Three electrons on a sphere around a monopole

Three electrons move on a continuous sphere of radius R = 0.5 bohr, pierced evenly by five flux quanta (all Landau levels, no Zeeman term). In units of R and ħ²/mR², and with kinetic momenta π, H = Σ½πᵢ² + ΣV over three pairs, with V = 0.5/r along the chord r. E is the lowest level with S = 1/2, L = 13/2.

Bounds are rounded outwards (lower ones down, upper ones up). Gaps come from the printed numbers.

Shells l = 5/2, 7/2, 9/2, 11/2, … have energies 1.25, 4.75, 9.25, 14.75, … This symmetry first occurs in the configuration (5/2)³, and has 1, 3, 4, 4, 2, 10, 5, … multiplets at kinetic energies 3.75, 7.25, 10.75, 11.75, 14.25, 15.25, 17.25, … So r ≤ 2 gives E ≥ 3.75 + 3 × 0.25 = 4.5.

In Legendre polynomials 1/r = ΣPₖ and r = 4/3 − (4/5)P₁ − (4/21)P₂ − (4/45)P₃ − (4/77)P₄ − … By exchange symmetry and angular momentum J, that state and the first of some other symmetries have these numbers of pairs.
pair | J | ⟨1/r⟩ = ⟨P₀⟩ + ⟨P₁⟩ + … | ⟨r⟩ | S = 1/2, L = 13/2 | S = 1/2, L = 11/2 | S = 3/2, L = 9/2 | S = 1/2, L = 9/2
(5/2)², antisymmetric | 2 | 1 − 23/49 + 1/28 + 29/588 − 1/84 + … = 325/539 | 1700/1001 | 0 | 0 | 9/14 | 33/28
(5/2)², antisymmetric | 4 | 1 + 5/49 − 5/28 − 95/1764 − 1/252 + … = 4199/4851 | 1292/1001 | 3/2 | 3/2 | 33/14 | 9/28
(5/2)², symmetric | 3 | 1 − 11/49 − 29/196 + 79/1764 + 19/1764 + … = 1105/1617 | 1.5366 | 0 | 13/18 | 0 | 5/12
(5/2)², symmetric | 5 | 1 + 25/49 + 25/196 + 25/1764 + 1/1764 + … = 4199/2541 | 0.89959 | 3/2 | 7/9 | 0 | 13/12
For S = 1/2, L = 13/2, first order is 3.75 + 0.5 × (1.2984 + 2.4787), so E ≤ 5.639. Bazley's V ≥ Π(ΠV⁻¹Π)⁻¹Π, with Π projecting on this configuration, puts 1/⟨r⟩ for ⟨1/r⟩, giving 3.75 + 0.5 × (1.1622 + 1.6674) ≈ 5.165. The untouched levels start at 7.25, so E ≥ 5.164.

Projecting V + c on all products under a kinetic cut leaves the others above cut − 3c. For example 1/(V + 13.2) ≈ 0.0731 − 0.00238P₁ − 0.00218P₂ − 0.00201P₃ − … Against Rayleigh–Ritz there, relative to the Coulomb shift 1.78:
cut | multiplets | c | lower | upper | gap | time
10.75 | 4 | 1.7 | 5.413 | 5.565 | 8.5% | 10 ms
15.25 | 14 | 3.2 | 5.454 | 5.547 | 5.2% | 30 ms
19.75 | 35 | 4.7 | 5.472 | 5.540 | 3.8% | 60 ms
25.25 | 73 | 6.5 | 5.483 | 5.536 | 3.0% | 0.15 s
33.25 | 147 | 9.2 | 5.494 | 5.532 | 2.1% | 0.33 s
45.25 | 311 | 13.2 | 5.501 | 5.530 | 1.6% | 2.6 s
At the last cut c = 0 would give 5.453. Altogether 5.501 ≤ E ≤ 5.530. In the trial state's main configurations, the projected (and trial) state has weight 0.980 (0.978) in (5/2)³, 0.017 (0.019) in (5/2)²(7/2) and 0.001 (0.002) in (5/2)(7/2)², and its pairs average P₁ ≈ 0.235 (0.232), P₂ ≈ −0.066 (−0.069) and P₃ ≈ −0.028 (−0.030).

The same method encloses those other symmetries' lowest levels.
symmetry | first in | first order | lowest level | against E
S = 1/2, L = 11/2 | (5/2)³ | 3.75 + 0.5 × (1.2984 + 0.4935 + 1.2853) ≈ 5.289 | [5.206, 5.225] | 0.276 to 0.324 below
S = 3/2, L = 9/2 | (5/2)³ | 3.75 + 0.5 × (0.3876 + 2.0403) ≈ 4.964 | [4.95033, 4.95081] | 0.55019 to 0.57967 below
S = 1/2, L = 9/2 | (5/2)³ | 3.75 + 0.5 × (0.7106 + 0.2782 + 0.2847 + 1.7902) ≈ 5.282 | [5.190, 5.218] | 0.283 to 0.340 below